Quenched free energy of a disordered hard-core gas with second-neighbour attraction

No two neighbouring sites of an infinite chain may both be occupied. A step adds a site, with weight u if occupied, times x if it and the site two back both are. Steps are independently of type A with u = 1 or B with u = 2, with probabilities 2/3 and 1/3, and x = 2 throughout. Bound γ = lim ⟨ln Z⟩/N = −βf per step.

Bounds are rounded outwards (lower ones down, upper ones up), and the gaps between them come from the printed numbers.

The state is the last two sites, 00, 01 or 10. From the old state (row) to the new (column), the transfer matrices are A = [1 1 0; 0 0 1; 1 2 0] and B = [1 2 0; 0 0 1; 1 4 0].

By Jensen, averaging Z itself bounds γ from above: (2/3)A + (1/3)B = [3 4 0; 0 0 3; 3 8 0]/3 has the characteristic polynomial 3λ³ − 3λ² − 8λ + 4 and top eigenvalue 2, so γ ≤ 0.6932. Multiplying each type's matrix by some c > 0 only adds ⟨ln c⟩ to γ, but can improve this annealed bound (Morita). Annealing shifts the types' frequencies to 0.604 and 0.396, and c = (4, 3) counters that. It gives [11 14 0; 0 0 11; 11 28 0]/3, with eigenvalue 7.2072, and subtracting (2/3) ln 4 + (1/3) ln 3 leaves γ ≤ 0.6847. Such weights on runs of 2, 3 and 4 steps give 0.68455, 0.68449 and 0.68446. From below, ln Z is convex in the entries' logarithms, so each entry may be replaced by its geometric mean: [1 1.2599 0; 0 0 1; 1 2.5198 0] has eigenvalue 1.9582, and γ ≥ 0.6720.

End the product of matrices with the column e = (3, 2, 4), which doesn't change γ. A step M after the k steps W multiplies Z by a weighted mean of the ratios of WMe's components to We's, whatever came earlier. So the mean logarithms of the least and greatest ratio bound γ.
k = 0: Ae = (5, 4, 7): 5/3 to 2; Be = (7, 4, 11): 2 to 11/4. So (2/3) ln(5/3) + (1/3) ln 2 ≤ γ ≤ (2/3) ln 2 + (1/3) ln(11/4), or 0.571 ≤ γ ≤ 0.800.
k = 1: AAe = (9, 7, 13): 7/4 to 13/7; ABe = (11, 11, 15): 15/7 to 11/4; BAe = (13, 7, 21): 7/4 to 21/11; BBe = (15, 11, 23): 23/11 to 11/4. So (2/3) ln(7/4) + (2/9) ln(15/7) + (1/9) ln(23/11) ≤ γ ≤ (4/9) ln(13/7) + (1/3) ln(11/4) + (2/9) ln(21/11), or 0.624 ≤ γ ≤ 0.757.
k = 2: AAAe = (16, 13, 23): 23/13 to 13/7; AABe = (22, 15, 33): 15/7 to 33/13; ABAe = (20, 21, 27): 9/5 to 21/11; ABBe = (26, 23, 37): 23/11 to 37/15; BAAe = (23, 13, 37): 37/21 to 13/7; BABe = (33, 15, 55): 15/7 to 55/21; BBAe = (27, 21, 41): 41/23 to 21/11; BBBe = (37, 23, 59): 23/11 to 59/23. So 0.634 ≤ γ ≤ 0.730.
k = 3: AAAAe = (29, 23, 42): 23/13 to 42/23; AAABe = (37, 33, 52): 52/23 to 33/13; AABAe = (41, 27, 62): 9/5 to 62/33; AABBe = (49, 37, 72): 24/11 to 37/15; ABAAe = (36, 37, 49): 37/21 to 49/27; ABABe = (48, 55, 63): 7/3 to 55/21; ABBAe = (48, 41, 69): 41/23 to 69/37; ABBBe = (60, 59, 83): 83/37 to 59/23; BAAAe = (42, 23, 68): 23/13 to 68/37; BAABe = (52, 33, 82): 82/37 to 33/13; BABAe = (62, 27, 104): 9/5 to 104/55; BABBe = (72, 37, 118): 118/55 to 37/15; BBAAe = (49, 37, 75): 37/21 to 75/41; BBABe = (63, 55, 93): 93/41 to 55/21; BBBAe = (69, 41, 111): 41/23 to 111/59; BBBBe = (83, 59, 129): 129/59 to 59/23. So 0.651 ≤ γ ≤ 0.719.

Gaps are relative to the plain annealed bound's excess over the last row's midpoint, 0.0088.
k | sequences | γ ≥ | γ ≤ | gap | time
3 | 16 | 0.651 | 0.719 | 773% | <0.01 s
4 | 32 | 0.659 | 0.707 | 545% | <0.01 s
5 | 64 | 0.668 | 0.702 | 386% | <0.01 s
6 | 128 | 0.671 | 0.696 | 284% | <0.01 s
7 | 256 | 0.676 | 0.694 | 205% | <0.01 s
8 | 512 | 0.678 | 0.691 | 148% | <0.01 s
10 | 2,048 | 0.6812 | 0.6874 | 70% | 0.01 s
12 | 8,192 | 0.6828 | 0.6859 | 35% | 0.06 s
14 | 32,768 | 0.6836 | 0.6852 | 18% | 0.2 s
16 | 131,072 | 0.68402 | 0.68479 | 8.8% | 0.9 s
18 | 524,288 | 0.68422 | 0.68461 | 4.4% | 4 s

The periodic chain ABA = [2 3 2; 1 1 4; 3 5 2] grows at 0.6802 per step, below γ. Long pure stretches, with eigenvalues 1.8019 and 2.3429, give 0.6764, below γ.